Moment hierarchy for the mixed-field Ising antiferromagnet on the Shastry–Sutherland lattice with the diagonals of its squares, J = (1, 1, 1), g = 3.5, h = 1

Spins 1/2 with Pauli matrices X, Y, Z sit on the infinite Shastry–Sutherland lattice with the diagonals of its squares. Its 2D cell has four sites (A1 to A4), and A3(0,−1) is A3 shifted by (0,−1) cells. Each cell's 14 bonds form three symmetry classes:
class 1, J₁ = 1: A1–A3, A1–A3(0,−1), A1–A4, A1–A4(−1,0), A2–A3, A2–A3(1,0), A2–A4, A2–A4(0,1) (making a connected net)
class 2, J₂ = 1: A1–A2(−1,0), A3–A4(0,1) (making dimers)
class 3, J₃ = 1: A1–A2, A1–A2(−1,−1), A3–A4, A3–A4(−1,1) (diagonals, making chains)
H = Σ J ZᵢZⱼ − h Σ Xᵢ − g Σ Zᵢ counts each bond once, with g = 3.5 and h = 1. Bound the ground-state energy per site, e.

Bounds and proved ranges are rounded outwards (lower ends down, upper ends up). Gaps and percentages come from the printed numbers.

Let z₁, z₂, z₃ be the means of ⟨ZZ⟩ over each class, x that of ⟨X⟩ over the sites and m that of ⟨Z⟩ over the sites. Then e = 2z₁ + 0.5 z₂ + z₃ − x − 3.5 m. Squares give a first bound. Products are symmetrized, so that anticommuting strings cancel, and a string outside H is bounded by ±1.
Call A1 site 0 and A3, A4, A3(0,−1), A4(−1,0), A2(−1,0), A2, A2(−1,−1) sites 1 to 7, with T₁ = Z₀Z₁+Z₀Z₂+Z₀Z₃+Z₀Z₄, T₂ = Z₀Z₅, T₃ = Z₀Z₆+Z₀Z₇, T₄ = X₀ and T₅ = Z₀. For V = −1.43 − 0.25 T₁ − 0.29 T₂ − 0.28 T₃ + 0.66 T₄ + T₅,
  0 ≤ V² = 2.0449 + 0.715 T₁ + 0.8294 T₂ + 0.8008 T₃ − 1.8876 T₄ − 2.86 T₅ + 0.0625 T₁² + 0.145 T₁T₂ + 0.14 T₁T₃ − 0.33 T₁T₄ − 0.5 T₁T₅ + 0.0841 T₂² + 0.1624 T₂T₃ − 0.3828 T₂T₄ − 0.58 T₂T₅ + 0.0784 T₃² − 0.3696 T₃T₄ − 0.56 T₃T₅ + 0.4356 T₄² + 1.32 T₄T₅ + T₅².
On average T₁ = 4z₁, T₂ = z₂, T₃ = 2z₃, T₄ = x, T₅ = m, T₁² ≤ 10 + 2z₂ + 4z₃, T₁T₂ ≤ 2 + 2z₁, T₁T₃ ≤ 4 + 4z₁, T₁T₄ = 0, T₁T₅ = 4m, T₂² = 1, T₂T₃ ≤ 2, T₂T₄ = 0, T₂T₅ = m, T₃² ≤ 4, T₃T₄ = 0, T₃T₅ = 2m, T₄² = 1, T₄T₅ = 0 and T₅² = 1, so 3.71 z₁ + 0.9544 z₂ + 1.8516 z₃ − 1.8876 x − 6.56 m ≥ −5.678.
Multiplying by 0.5335 gives e ≥ −3.02922 + R, with the remainder R = 0.02072 z₁ − 0.00918 z₂ + 0.01218 z₃ + 0.00704 x − 0.00024 m (rounded away from zero). Since z₁ ≥ −1, z₂ ≤ 1, z₃ ≥ −1, x ≥ −1 and m ≤ 1, R ≥ −0.04936. So e ≥ −3.0786.

Any state bounds e from above. These repeat a unit along the given cell vectors, perhaps with commuting or disjoint gates on top, so that interval arithmetic can evaluate them on the infinite lattice.
optimized unit | repeated by | e ≤
four unentangled spins | (1,0) (0,1) | −2.0568
four spins with 14 commuting gates exp(−iθSᶻSᶻ), one a bond, in local axes | (1,0) (0,1) | −2.0940
one 16-site cluster | (2,0) (1,−2) | −2.0869
one 16-site cluster joined by four 4-site gates | (2,−2) (1,1) | −2.1017

The matrix ⟨P†Q⟩ over any list of operators is positive semidefinite in every state. A ground state averaged over symmetries keeps its energy, so entries can be equated under translations and 8 point operations, and many vanish or coincide by spin symmetries and time reversal. Optimizing over the remaining entries, or moments, is a semidefinite program, whose dual certificate is verified in interval arithmetic. The list is centred on A1, with 1 included, and reach is the sum of an operator's sites' distances from the centre, in bonds. For example, with A1, A3, A2(−1,0), A2 as sites 0 to 3, the matrix's real part includes
P \ Q | Z₀ | Z₁ | Z₂ | Z₃ | iY₀
Z₀ | 1 | z₁ | z₂ | z₃ | x
Z₁ | z₁ | 1 | z₁ | z₁ | 0
Z₂ | z₂ | z₁ | 1 | ⟨Z₂Z₃⟩ | 0
Z₃ | z₃ | z₁ | ⟨Z₂Z₃⟩ | 1 | 0
iY₀ | x | 0 | 0 | 0 | 1

rung | operators added (how many) | moments | e ≥ | relative gap to −2.1017 | uncertified z₁, z₂, z₃, x, m | seconds
1 | X, Y, Z to reach 1 (24); H's own bond strings to reach 1 (7) | 64 | −2.2501 | 7.1% | −0.05, −0.32, −0.25, 0.58, 0.33 | <0.1
2 | X, Y, Z to reach 2 (69); H's own bond strings to reach 3 (40) | 418 | −2.2279 | 6.0% | −0.05, −0.32, −0.27, 0.56, 0.33 | 0.3
3 | other Pauli strings on bonds to reach 1 (56) | 1174 | −2.1780 | 3.6% | −0.06, −0.26, −0.19, 0.57, 0.34 | 1
4 | X, Y, Z to reach 3 (141); H's own bond strings to reach 6 (133); other Pauli strings on bonds to reach 2 (128) | 4450 | −2.1659 | 3.1% | −0.05, −0.26, −0.18, 0.56, 0.34 | 35

Starting from rung 3's −2.1780, each group of operators is either dropped or extended by one shell, and the extensions' gains were used to choose rung 4:
operators | e ≥ if dropped | next reach (how many) | moments | e ≥ if extended
X, Y, Z | −2.4367 | 3 (141) | 2003 | −2.1720
H's own bond strings | −2.1836 | 4 (59) | 1433 | −2.1768
other Pauli strings on bonds | −2.2279 | 2 (128) | 2213 | −2.1721
Dropping X, Y, Z costs most, 0.2587 or 339% of that rung's gap.

Rung 4 raises the −3.0786 worked out above to −2.1659, with a separate certificate that isn't printed. So −2.1659 ≤ e ≤ −2.1017, which is 0.0449 to 0.1091 below the unentangled state's −2.0568. Diagonalizing 16 sites with periods (2,0) (1,−2) gives an uncertified −2.1340. Minimizing and maximizing a mean under rung 3 and e ≤ −2.1017 bounds it too.
symmetry-averaged mean | rung 4, uncertified | best trial state | proved range
z₁ | −0.054 | 0.016 | −0.230 to 0.100
z₂ | −0.256 | −0.198 | −0.537 to 0.059
z₃ | −0.183 | −0.201 | not run
x | 0.565 | 0.588 | not run
m | 0.338 | 0.356 | 0.204 to 0.463
ZZ on A1–A2(0,−1) (2 steps) | 0.111 | not run | −0.509 to 0.768
ZZ on A1–A1(1,0) (2 steps) | 0.458 | not run | 0.028 to 0.836
ZZ on A1–A1(1,−1) (3 steps) | 0.208 | not run | −0.594 to 0.865
ZZ on A1–A2(−2,0) (3 steps) | −0.146 | not run | not run
ZZ on A1–A3(−2,0) (4 steps) | 0.304 | not run | not run

At other values of h, rung 3 and a state with commuting gates, its repeating unit and angles chosen afresh for each row, give these bounds, beside some of the rung's uncertified means:
h | e ≥ | e ≤ | relative gap | x | ZZ on A1–A2(0,−1)
0.25 | −1.9024 | −1.7824 | 6.7% | 0.13 | 0.50
0.5 | −1.9556 | −1.8587 | 5.2% | 0.30 | 0.34
0.75 | −2.0496 | −1.9636 | 4.4% | 0.45 | 0.20
1.25 | −2.3333 | −2.2501 | 3.7% | 0.67 | 0.07
1.5 | −2.5098 | −2.4320 | 3.2% | 0.74 | 0.07
2 | −2.9061 | −2.8574 | 1.7% | 0.83 | 0.11